Lowest level of a polyomino of 13 squares with free and repulsive walls

· A B C
D E F G
H I J ·
K L M ·

In the union of these 13 unit squares, a particle has the energy ∫|∇ψ|² + ∮αψ², so that ∂ψ/∂n + αψ = 0 on the boundary. Here α = 0.5 along the bottom of KLM, the right of CG and the bottom of G; and α = 0 (free, or Neumann) on every other wall. Bound the lowest eigenvalue λ, in the continuum. Which shared edges matter most to the lower bound?

Bounds are rounded outwards (lower ones down, upper ones up). Gaps and losses come from the printed bounds.

A constant ψ gives λ ≤ (0.5×6)/13 = 3/13. Along a straight run of squares, the energy per unit probability is at least the lowest level of an interval with the same length and end coefficients.

direction | runs | length | α at the ends | level ≥
along x | ABC | 3 | 0, 0.5 | 0.1085
along x | DEFG | 4 | 0, 0.5 | 0.0724
along x | HIJ, KLM | 3 | 0, 0 | 0
along y | AEIL, BFJM | 4 | 0, 0.5 | 0.0724
along y | CG | 2 | 0, 0.5 | 0.1850
along y | DHK | 3 | 0, 0.5 | 0.1085

No square's two runs are cheaper than I's, so slicing gives λ ≥ 0.0724.

From above, try a piecewise bilinear ψ with these corner values:

 · 19 17 14 10
19 19 17 14 10
18 18 16 13  7
15 15 14 14  ·
11 10 10 10  ·

Summed over A to M, ∫|∇ψ|² = (24 + 54 + 96 + 6 + 30 + 60 + 178 + 54 + 52 + 24 + 124 + 124 + 96)/6 = 461/3 and ∫ψ² = (11676 + 8676 + 5232 + 12324 + 11040 + 8130 + 4444 + 9828 + 8956 + 7320 + 5914 + 5464 + 5232)/36 = 26059/9. The integral of ψ² is 1759/3 where α = 0.5. So λ ≤ 8043/52118 ≤ 0.1544.

Hersch's method gives each shared edge its own number p, and adds p∫ψ² over that edge to the energy on one side and −p∫ψ² on the other, which changes nothing in total. Each square then separates into intervals with these Robin coefficients at their ends (α at walls), and λ is at least the lowest square's level. The table gives each interval's two coefficients and its ground state, with rounded constants and coordinates measured within the square, and adds up the exact levels, each rounded down.

square | x ends: ground state | y ends: ground state | level ≥
A | (0, 0.148): cos(0.375x) | (0.007, 0): cos(0.0836(1−y)) | 0.1409 + 0.0069 = 0.1478
B | (−0.148, 0.289): cos(0.306x + 0.45) | (0.056, 0): cos(0.234(1−y)) | 0.0937 + 0.0549 = 0.1486
C | (−0.289, 0.5): sin(0.249(1−x) + 0.46) | (0.089, 0): cos(0.294(1−y)) | 0.0621 + 0.0864 = 0.1485
D | (0, 0.047): cos(0.215x) | (0.106, 0): cos(0.320(1−y)) | 0.0462 + 0.1023 = 0.1485
E | (−0.047, 0.119): cos(0.255x + 0.18) | (0.093, −0.007): cos(0.288y − 0.31) | 0.0648 + 0.0829 = 0.1477
F | (−0.119, 0.45): cos(0.499x + 0.23) | (−0.044, −0.056): cosh(0.318y − 0.14) | 0.2494 − 0.1009 = 0.1485
G | (−0.45, 0.5): sinh(0.415(1−x) + 1.2) | (0.5, −0.089): cos(0.567y − 0.72) | −0.1722 + 0.3214 = 0.1492
H | (0, 0.039): cos(0.196x) | (0.247, −0.106): cos(0.331y − 0.64) | 0.0384 + 0.1096 = 0.1480
I | (−0.039, 0.085): cos(0.205x + 0.19) | (0.225, −0.093): cos(0.326y − 0.60) | 0.0420 + 0.1063 = 0.1483
J | (−0.085, 0): cosh(0.296(1−x)) | (0.202, 0.044): cos(0.485y − 0.39) | −0.0875 + 0.2352 = 0.1477
K | (0, 0.029): cos(0.169x) | (0.5, −0.247): cos(0.345y − 0.97) | 0.0287 + 0.1193 = 0.1480
L | (−0.029, 0.03): sin(0.0114(1−x) + 0.36) | (0.5, −0.225): cos(0.386y − 0.91) | 0.0001 + 0.1487 = 0.1488
M | (−0.03, 0): cosh(0.174(1−x)) | (0.5, −0.202): cos(0.423y − 0.87) | −0.0304 + 0.1790 = 0.1486

Hence λ ≥ 0.1477, set by E and J. Subdividing tightens this. Each row below uses the optimal p on its grid for the lower bound, and Rayleigh–Ritz with piecewise biquadratic functions for the upper one. Graded parts grow as 1:3:5:… from both ends.

parts per side | numbers p | functions | lower | upper | gap/upper | time
1 | 18 | 69 | 0.1483 | 0.1505 | 1.5% | 6 ms
2 equal | 88 | 241 | 0.14928 | 0.15023 | 0.63% | 20 ms
4 graded | 384 | 897 | 0.14981 | 0.15009 | 0.19% | 30 ms
8 graded | 1600 | 3457 | 0.149984 | 0.150055 | 0.047% | 0.1 s
16 graded | 6528 | 13569 | 0.150031 | 0.150050 | 0.013% | 0.5 s

The undivided squares give 0.1483 with optimal p. Here one edge at a time is held at p = 0, a plain Neumann cut, and the others are re-optimized.

edge | size of its best p | λ ≥ | loss
F–G | 0.45 | 0.1293 | 0.0190
B–C | 0.29 | 0.1361 | 0.0122
H–K | 0.25 | 0.1377 | 0.0106
J–M | 0.20 | 0.1421 | 0.0062
A–B | 0.15 | 0.1427 | 0.0056
I–L | 0.23 | 0.1431 | 0.0052
D–H | 0.11 | 0.1451 | 0.0032
E–F | 0.12 | 0.1463 | 0.0020
E–I | 0.09 | 0.1470 | 0.0013
I–J | 0.09 | 0.1474 | 0.0009
D–E | 0.05 | 0.1476 | 0.0007
C–G | 0.09 | 0.1476 | 0.0007
B–F | 0.06 | 0.1479 | 0.0004
F–J | 0.04 | 0.1480 | 0.0003

No other edge costs more than the last row.